Contact wells on a network of wires

(a) A network has the vertices A, B, C, D, E, wires of lengths AB = 2, BC = 2, CD = 2, DE = 1 and AE = 2, and one infinite lead at A, one infinite lead at B and one infinite lead at C. A continuous ψ on it has the energy ∫ψ′² − Σgᵢψ(i)², with g = (1/2, 1, 1/2, 1/2, 1/2) at the vertices. Enclose the lowest energy E₀.
(b) As in (a), with g = (1/2, 1, 1/2, 1/2, 3/2).
(c) As in (a), with g = (1/2, 1, 1/2, 1/2, 2).

Bounds are rounded outwards (lower ones down, upper ones up). Gaps and percentages come from the rounded numbers as printed.

(a) At fixed values v on the wells, the least ∫(ψ′² + κ²ψ²) is κv·Mv. A stretch of length L adds coth κL to M's diagonal at both ends and −1/sinh κL between them, and a half-line adds 1. So E₀ ≥ −κ² exactly when κM − diag g ≥ 0, and as no off-diagonal entry is positive it is enough that κ(Mv)ᵢ ≥ gᵢvᵢ for one positive v. Rational e^κ makes M rational.

κ = ln 2 gives (coth, 1/sinh) = (5/3, 4/3) for L = 1 and (17/15, 8/15) for L = 2. With v = (1, 1, 1, 1, 1),
  (11/5) ln 2 ≥ 1/2, as (Mv)₁ = 49/15 − 8/15 − 8/15 = 11/5
  (11/5) ln 2 ≥ 1, as (Mv)₂ = −8/15 + 49/15 − 8/15 = 11/5
  (11/5) ln 2 ≥ 1/2, as (Mv)₃ = −8/15 + 49/15 − 8/15 = 11/5
  (14/15) ln 2 ≥ 1/2, as (Mv)₄ = −8/15 + 14/5 − 4/3 = 14/15
  (14/15) ln 2 ≥ 1/2, as (Mv)₅ = −8/15 − 4/3 + 14/5 = 14/15
so E₀ ≥ −ln²2 > −0.4805.

κ = ln(5/3) gives (coth, 1/sinh) = (17/8, 15/8) for L = 1 and (353/272, 225/272) for L = 2. With v = (4, 5, 4, 7, 7),
  (303/68) ln(5/3) ≥ 2, as (Mv)₁ = 489/34 − 1125/272 − 1575/272 = 303/68
  (1545/136) ln(5/3) ≥ 5, as (Mv)₂ = −225/68 + 2445/136 − 225/68 = 1545/136
  (303/68) ln(5/3) ≥ 2, as (Mv)₃ = −1125/272 + 489/34 − 1575/272 = 303/68
  (2047/272) ln(5/3) ≥ 7/2, as (Mv)₄ = −225/68 + 6517/272 − 105/8 = 2047/272
  (2047/272) ln(5/3) ≥ 7/2, as (Mv)₅ = −225/68 − 105/8 + 6517/272 = 2047/272
so E₀ ≥ −ln²(5/3) > −0.2610.

κ = ln(8/5) gives (coth, 1/sinh) = (89/39, 80/39) for L = 1 and (4721/3471, 3200/3471) for L = 2. Then v = (3, 3, 3, 5, 5) has Mv = (13139/3471, 501/89, 13139/3471, 18010/3471, 18010/3471), and κv·Mv = (13139/1157 + 1503/89 + 13139/1157 + 90050/3471 + 90050/3471) ln(8/5) < 9/2 + 9 + 9/2 + 25/2 + 25/2 = Σgv². So E₀ ≤ −ln²(8/5) < −0.2209.

So −0.2610 ≤ E₀ ≤ −0.2209, a gap of 18% of |E₀|. Numerically (uncertified) E₀ ≈ −0.22218. On the same scale the lower bounds −0.4805 and −0.2610 miss it by 116% and 17%, and the upper by 0.58%.

(b) κ = ln(7/2) gives (coth, 1/sinh) = (53/45, 28/45) for L = 1 and (2417/2385, 392/2385) for L = 2. With v = (1, 1, 1, 1, 1),
  (143/53) ln(7/2) ≥ 1/2, as (Mv)₁ = 7219/2385 − 392/2385 − 392/2385 = 143/53
  (143/53) ln(7/2) ≥ 1, as (Mv)₂ = −392/2385 + 7219/2385 − 392/2385 = 143/53
  (143/53) ln(7/2) ≥ 1/2, as (Mv)₃ = −392/2385 + 7219/2385 − 392/2385 = 143/53
  (670/477) ln(7/2) ≥ 1/2, as (Mv)₄ = −392/2385 + 1742/795 − 28/45 = 670/477
  (670/477) ln(7/2) ≥ 3/2, as (Mv)₅ = −392/2385 − 28/45 + 1742/795 = 670/477
so E₀ ≥ −ln²(7/2) > −1.570.

κ = ln(7/3) gives (coth, 1/sinh) = (29/20, 21/20) for L = 1 and (1241/1160, 441/1160) for L = 2. With v = (1, 1, 1, 3, 5),
  (249/290) ln(7/3) ≥ 1/2, as (Mv)₁ = 1821/580 − 441/1160 − 441/232 = 249/290
  (69/29) ln(7/3) ≥ 1, as (Mv)₂ = −441/1160 + 1821/580 − 441/1160 = 69/29
  (939/580) ln(7/3) ≥ 1/2, as (Mv)₃ = −441/1160 + 1821/580 − 1323/1160 = 939/580
  (1119/580) ln(7/3) ≥ 3/2, as (Mv)₄ = −441/1160 + 8769/1160 − 21/4 = 1119/580
  (263/29) ln(7/3) ≥ 15/2, as (Mv)₅ = −441/1160 − 63/20 + 2923/232 = 263/29
so E₀ ≥ −ln²(7/3) > −0.718.

κ = ln(11/5) gives (coth, 1/sinh) = (73/48, 55/48) for L = 1 and (7633/7008, 3025/7008) for L = 2. Then v = (1, 0, 0, 2, 4) has Mv = (5087/3504, −3025/7008, −3025/3504, 2231/3504, 54079/7008), and κv·Mv = (5087/3504 + 2231/1752 + 54079/1752) ln(11/5) < 1/2 + 2 + 24 = Σgv². So E₀ ≤ −ln²(11/5) < −0.621.

So −0.718 ≤ E₀ ≤ −0.621, a gap of 15% of |E₀|. Numerically (uncertified) E₀ ≈ −0.6563. On the same scale the lower bounds −1.570 and −0.718 miss it by 139% and 9.4%, and the upper by 5.4%.

(c) κ = ln 4 gives (coth, 1/sinh) = (17/15, 8/15) for L = 1 and (257/255, 32/255) for L = 2. With v = (1, 1, 1, 1, 1),
  (47/17) ln 4 ≥ 1/2, as (Mv)₁ = 769/255 − 32/255 − 32/255 = 47/17
  (47/17) ln 4 ≥ 1, as (Mv)₂ = −32/255 + 769/255 − 32/255 = 47/17
  (47/17) ln 4 ≥ 1/2, as (Mv)₃ = −32/255 + 769/255 − 32/255 = 47/17
  (126/85) ln 4 ≥ 1/2, as (Mv)₄ = −32/255 + 182/85 − 8/15 = 126/85
  (126/85) ln 4 ≥ 2, as (Mv)₅ = −32/255 − 8/15 + 182/85 = 126/85
so E₀ ≥ −ln²4 > −1.922.

κ = ln 3 gives (coth, 1/sinh) = (5/4, 3/4) for L = 1 and (41/40, 9/40) for L = 2. With v = (1, 1, 1, 2, 4),
  (77/40) ln 3 ≥ 1/2, as (Mv)₁ = 61/20 − 9/40 − 9/10 = 77/40
  (13/5) ln 3 ≥ 1, as (Mv)₂ = −9/40 + 61/20 − 9/40 = 13/5
  (19/8) ln 3 ≥ 1/2, as (Mv)₃ = −9/40 + 61/20 − 9/20 = 19/8
  (53/40) ln 3 ≥ 1, as (Mv)₄ = −9/40 + 91/20 − 3 = 53/40
  (59/8) ln 3 ≥ 8, as (Mv)₅ = −9/40 − 3/2 + 91/10 = 59/8
so E₀ ≥ −ln²3 > −1.207.

κ = ln(11/4) gives (coth, 1/sinh) = (137/105, 88/105) for L = 1 and (14897/14385, 3872/14385) for L = 2. Then v = (0, 0, 0, 1, 2) has Mv = (−7744/14385, 0, −3872/14385, 9554/14385, 55276/14385), and κv·Mv = (9554/14385 + 110552/14385) ln(11/4) < 1/2 + 8 = Σgv². So E₀ ≤ −ln²(11/4) < −1.023.

So −1.207 ≤ E₀ ≤ −1.023, a gap of 17% of |E₀|. Numerically (uncertified) E₀ ≈ −1.0732. On the same scale the lower bounds −1.922 and −1.207 miss it by 79% and 12%, and the upper by 4.7%.